Closed-form bounds for a C₂₂H₁₆ hydrocarbon with four hexagons in the Hubbard model

The molecule is C₂₂H₁₆, with the SMILES C=CC(=C)c1cccc2c1ccc1cc3ccccc3cc12. Its 22 carbons, numbered in that order, have one π orbital each, and the 25 bonds are 1–2–3–4, 5–6–…–22, 3–5, 5–10, 9–22, 13–22 and 15–20. The Hamiltonian is H = −t Σ hᵢⱼ + U Σ nᵢ↑nᵢ↓, where hᵢⱼ = Σσ (c†ᵢσ cⱼσ + h.c.) hops along a bond. Here t = 1 and U = 8, so energies are in units of t.

We bracket E₀, the lowest energy of this finite lattice model with 22 π electrons, from the bond graph and its spectrum. Working figures are rounded, while bounds come from interval arithmetic.

Bounds are rounded outwards (lower ones down, upper ones up), and working figures to the nearest. Gaps and percentages come from the printed bounds.

The graph is bipartite, with the 11 atoms 1, 3, 6, 8, 10, 12, 14, 16, 18, 20 and 22 on one sublattice and 11 on the other, so by Lieb's theorem the ground state has spin 0. Its adjacency matrix A has no zero eigenvalues, and the eigenvalues are ±x, where y = x² solves y¹¹ − 25y¹⁰ + 264y⁹ − … − 49 = 0. So x = 2.51049, 2.25274, 1.92366, 1.63906, 1.44426, 1.32172, 1.13928, 1, 0.80185, 0.53144 and 0.42359. Dropping the repulsion gives E₀ ≥ −2Σx ≥ −29.977.

Langer and Mattis's bound splits H − 44 by spin, into two copies of Tσ + 2Σsᵢ(nᵢσ − ½), where Tσ is one spin's hopping and sᵢ = 2nᵢ,−σ − 1 = ±1 is conserved. With s the diagonal matrix of those signs, each is at least −½tr√(A² + 4 − 2(As + sA)). Changing sign on one sublattice reverses only the last term, so by concavity it can be dropped:
E₀ ≥ 44 − tr√(A² + 4) ≈ 44 − 2(3.2098 + 3.0124 + 2.7750 + 2.5858 + 2.4670 + 2.3973 + 2.3017 + 2.2361 + 2.1548 + 2.0694 + 2.0444) = −10.5074, and the certified bound is E₀ ≥ −10.508.

Counting closed walks avoids the eigenvalues. From tr A² = 50, Jensen's inequality gives E₀ ≥ 44 − 22√(25/11 + 4) ≥ −11.100. The graph has 25 bonds, 36 two-bond paths, 52 three-bond paths, eight three-armed stars and four 6-cycles, so tr A⁴ = 2×25 + 4×36 = 194 and tr A⁶ = 2×25 + 12×36 + 6×52 + 12×8 + 12×4 = 938. The Gauss rule with these moments of y = x² has nodes at the roots of 221y² − 1367y + 1158, 1.0130 and 5.1725, with weights 15.3372 and 6.6628. It can only overestimate √(y + 4), whose fourth derivative is negative, so E₀ ≥ −10.519, which recovers 98% of the 0.592 that Jensen lost.

For upper bounds, let the two spins fill the negative levels of −A with opposite staggered potentials ±Δ. At Δ = 3.7, with ω = √(x² + Δ²), each eigenvalue ±x contributes −x²/ω to the hopping energy and Δ/ω to the total staggered moment.

x | eigenvalues | ω | x²/ω | Δ/ω
2.51049 | 2 | 4.47130 | 1.40956 | 0.82750
2.25274 | 2 | 4.33184 | 1.17152 | 0.85414
1.92366 | 2 | 4.17019 | 0.88736 | 0.88725
1.63906 | 2 | 4.04679 | 0.66386 | 0.91430
1.44426 | 2 | 3.97189 | 0.52516 | 0.93155
1.32172 | 2 | 3.92899 | 0.44463 | 0.94172
1.13928 | 2 | 3.87143 | 0.33527 | 0.95572
1.00000 | 2 | 3.83275 | 0.26091 | 0.96536
0.80185 | 2 | 3.78589 | 0.16983 | 0.97731
0.53144 | 2 | 3.73797 | 0.07556 | 0.98984
0.42359 | 2 | 3.72417 | 0.04818 | 0.99351

The hopping energy is −11.98368, and the moment per atom is m = 0.930745. Each atom's double occupancy is (1 − mᵢ²)/4, and uneven moments only lower the total, so this spin-density wave's repulsion is at most 44(1 − m²) ≈ 5.88340, and E₀ ≤ −6.100. A self-consistent unrestricted determinant reaches −6.114, with |n↑ − n↓| = 0.97 (1, 4), 0.94 (2, 6, 7, 8, 11, 12, 14, 16, 17, 18, 19, 21) and 0.91 (3, 5, 9, 10, 13, 15, 20, 22) on the atoms in brackets.

A product of singlets puts the six-electron ground state on the hexagons {5, 6, 7, 8, 9, 10} and {13, 14, 15, 20, 21, 22} (at most −2.0481 each) and the two-electron one on 1–2, 3–4, 11–12, 16–17 and 18–19 (4 − √20 = −0.4721 each). The other eight bonds average to zero, so E₀ ≤ −6.456.

With the product of singlets, −10.508 ≤ E₀ ≤ −6.456, a gap of 63% of that state's binding energy from separate atoms. The ground state is also a trial state at any other U′, with energy E₀ + (U′ − 8)D, where D = Σ⟨nᵢ↑nᵢ↓⟩. Langer and Mattis's bound is −17.287 at U′ = 3.5 and −3.907 at U′ = 25, so (−3.907 + 6.456)/17 ≤ D ≤ (−6.456 + 17.287)/4.5. The mean double occupancy D/22 therefore lies between 0.006 and 0.110.